A particle in a polyiamond of 42 triangles

·· ·· ·· ·· ·· ·· ▲A ▼B ▲C ·· ·· ·· ··
·· ▲D ▼E ▲F ▼G ▲H ▼I ▲J ▼K ·· ·· ·· ··
·· ▼L ▲M ▼N ▲O ▼P ▲Q ▼R ▲S ▼T ▲U ▼V ▲W
▼X ▲Y ▼Z ▲a ▼b ▲c ▼d ▲e ▼f ▲g ▼h ·· ··
·· ▼i ·· ·· ▲j ▼k ·· ▼l ▲m ▼n ▲o ·· ··
·· ·· ·· ·· ·· ·· ·· ·· ▼p ·· ·· ·· ··

These equilateral triangles of side 1 are joined along their common edges. Bound the lowest eigenvalue λ₁ of the continuum −∇² with hard walls. Which corners limit the accuracy?

Bounds are rounded outwards (lower ones down, upper ones up), and the tabulated levels μ are rounded down. Gaps come from the printed bounds.

The area is 21√3/2, so Faber–Krahn gives λ₁ ≥ 0.9990. Along the three lattice directions, chord lengths ℓ are at most (6, 5, 5) in Q, R and d; (6, 5, 4) in P, c and g; (5, 5, 4) in J. Each chord costs at least π²/ℓ², |∇ψ|² is 2/3 of the three squared derivatives' sum, and no triangle, listed or not, has a smaller Σ1/ℓ² than the first, so λ₁ ≥ (2π²/3)(1/36 + 1/25 + 1/25) ≥ 0.7091.

Crouzeix–Raviart functions are linear on each triangle and match only at edge midpoints. Their lowest level μ obeys μu = 16u − 4s, where s sums u over the other edges of an edge's two triangles. By Collatz–Wielandt, the largest s/u for any positive u on the 50 inner edges bounds μ from below:

edge | u | s | s/u ≤
AB | 11 | 32 + 7 = 39 | 3.546
AI | 32 | 11 + 55 + 51 = 117 | 3.657
BC | 7 | 11 + 12 = 23 | 3.286
CK | 12 | 7 + 35 = 42 | 3.500
DE | 9 | 9 + 24 = 33 | 3.667
DL | 9 | 9 + 24 = 33 | 3.667
EF | 24 | 9 + 32 + 46 = 87 | 3.625
FG | 32 | 24 + 46 + 44 = 114 | 3.563
FN | 46 | 24 + 32 + 46 + 66 = 168 | 3.653
GH | 44 | 32 + 55 + 74 = 161 | 3.660
HI | 55 | 32 + 44 + 74 + 51 = 201 | 3.655
HP | 74 | 44 + 55 + 81 + 89 = 269 | 3.636
IJ | 51 | 32 + 55 + 35 + 65 = 187 | 3.667
JK | 35 | 12 + 51 + 65 = 128 | 3.658
JR | 65 | 51 + 35 + 84 + 68 = 238 | 3.662
LM | 24 | 9 + 46 + 32 = 87 | 3.625
MN | 46 | 46 + 24 + 32 + 66 = 168 | 3.653
MZ | 32 | 24 + 46 + 21 + 26 = 117 | 3.657
NO | 66 | 46 + 46 + 81 + 68 = 241 | 3.652
OP | 81 | 74 + 66 + 68 + 89 = 297 | 3.667
Ob | 68 | 66 + 81 + 42 + 60 = 249 | 3.662
PQ | 89 | 74 + 81 + 84 + 86 = 325 | 3.652
QR | 84 | 65 + 89 + 86 + 68 = 308 | 3.667
Qd | 86 | 89 + 84 + 70 + 71 = 314 | 3.652
RS | 68 | 65 + 84 + 40 + 59 = 248 | 3.648
ST | 40 | 68 + 59 + 18 = 145 | 3.625
Sf | 59 | 68 + 40 + 60 + 48 = 216 | 3.662
TU | 18 | 40 + 10 + 15 = 65 | 3.612
UV | 10 | 18 + 15 + 3 = 36 | 3.600
Uh | 15 | 18 + 10 + 26 = 54 | 3.600
VW | 3 | 10 | 3.334
XY | 8 | 21 + 8 = 29 | 3.625
YZ | 21 | 32 + 8 + 8 + 26 = 74 | 3.524
Yi | 8 | 8 + 21 = 29 | 3.625
Za | 26 | 32 + 21 + 42 = 95 | 3.654
ab | 42 | 68 + 26 + 60 = 154 | 3.667
bc | 60 | 68 + 42 + 70 + 39 = 219 | 3.650
cd | 70 | 86 + 60 + 39 + 71 = 256 | 3.658
ck | 39 | 60 + 70 + 11 = 141 | 3.616
de | 71 | 86 + 70 + 60 + 42 = 258 | 3.634
ef | 60 | 59 + 71 + 42 + 48 = 220 | 3.667
el | 42 | 71 + 60 + 21 = 152 | 3.620
fg | 48 | 59 + 60 + 26 + 30 = 175 | 3.646
gh | 26 | 15 + 48 + 30 = 93 | 3.577
gn | 30 | 48 + 26 + 21 + 14 = 109 | 3.634
jk | 11 | 39 | 3.546
lm | 21 | 42 + 21 + 12 = 75 | 3.572
mn | 21 | 30 + 21 + 12 + 14 = 77 | 3.667
mp | 12 | 21 + 21 = 42 | 3.500
no | 14 | 30 + 21 = 51 | 3.643

So μ ≥ 16 − 4×11/3 = 4/3, from DE, DL, IJ, OP, QR, ab, ef and mn. Liu's bound 1/λ₁ ≤ 1/μ + (0.1893h)² allows for what such functions miss on triangles of side h. With h = 1 it gives λ₁ ≥ 1.272. From above, take a continuous piecewise linear ψ with these values on the lattice with h = 1/2, where dots lie on the wall:

                             ·   ·   ·
                           ·   2   2   ·
         ·   ·   ·   ·   ·   5   5   2   ·
       ·   3   6   8   9  11  10   5   ·
     ·   3   7  12  15  17  16  11   ·   ·   ·   ·   ·
       ·   5  11  16  19  19  16  11   6   3   1   0   ·
 ·   ·   ·   7  12  15  17  17  14  10   6   3   ·   ·   ·
   ·   1   3   5   8  11  11  11  11   8   4   ·
     ·   1   ·   ·   ·   4   ·   6   7   4   ·
       ·   ·       ·   1   ·   ·   3   3   1   ·
         ·       ·   ·   ·       ·   1   ·   ·   ·
                                   ·   ·
                                     ·

With Σψ² = 5277 and Σψψ′ = 14035 over neighbouring pairs, λ₁ ≤ 32(15831 − 14035)/(15831 + 14035) ≤ 1.925. On finer meshes, the same two methods give:

h | edges | μ | lower | upper | gap/upper | time
1/2 | 226 | 1.5926 | 1.570 | 1.910 | 18% | 20 ms
1/4 | 956 | 1.6727 | 1.666 | 1.796 | 7.2% | 30 ms
1/8 | 3928 | 1.7057 | 1.704 | 1.755 | 2.9% | 90 ms
1/16 | 15920 | 1.719 | 1.718 | 1.740 | 1.3% | 1.1 s (also bounding λ₂ to λ₅)

The finest mesh also proves λ₂ ≥ ρ = 3.01. For a normalized trial state u of energy Λ < ρ and a field σ with div σ = −Λu, let η² = ∫|σ − ∇u|². Lehmann–Goerisch gives 1/λ₁ ≤ 1/Λ + ρη²/(Λ²(ρ − Λ)).

degree | triangles | η² | lower | upper Λ | gap/upper | time
2 | 168 | 0.0395 | 1.666 | 1.757 | 5.2% | 20 ms
4 | 168 | 0.0102 | 1.711 | 1.7357 | 1.4% | 40 ms
2 | 356, graded | 0.00513 | 1.721 | 1.734 | 0.75% | 30 ms
4 | 544, graded | 4.8×10⁻⁵ | 1.72922 | 1.729342 | 0.0071% | 0.1 s

At a corner of angle θ, ψ grows as r to the power 180°/θ. With degree 4 and no grading, the small triangles that touch singular corners hold these shares of η²:

corner shared by | angle | exponent | share
cdekl | 300° | 3/5 | 35.2%
JKRST | 300° | 3/5 | 34.5%
abcjk | 300° | 3/5 | 17.4%
LMXYZ | 300° | 3/5 | 6.3%
AGHI | 240° | 3/4 | 4.4%
ghno | 240° | 3/4 | 0.8%
YZai | 240° | 3/4 | 0.5%
mnop | 240° | 3/4 | 0.3%
the other eight together | – | – | 0.2%

The rest of the mesh holds 0.4%.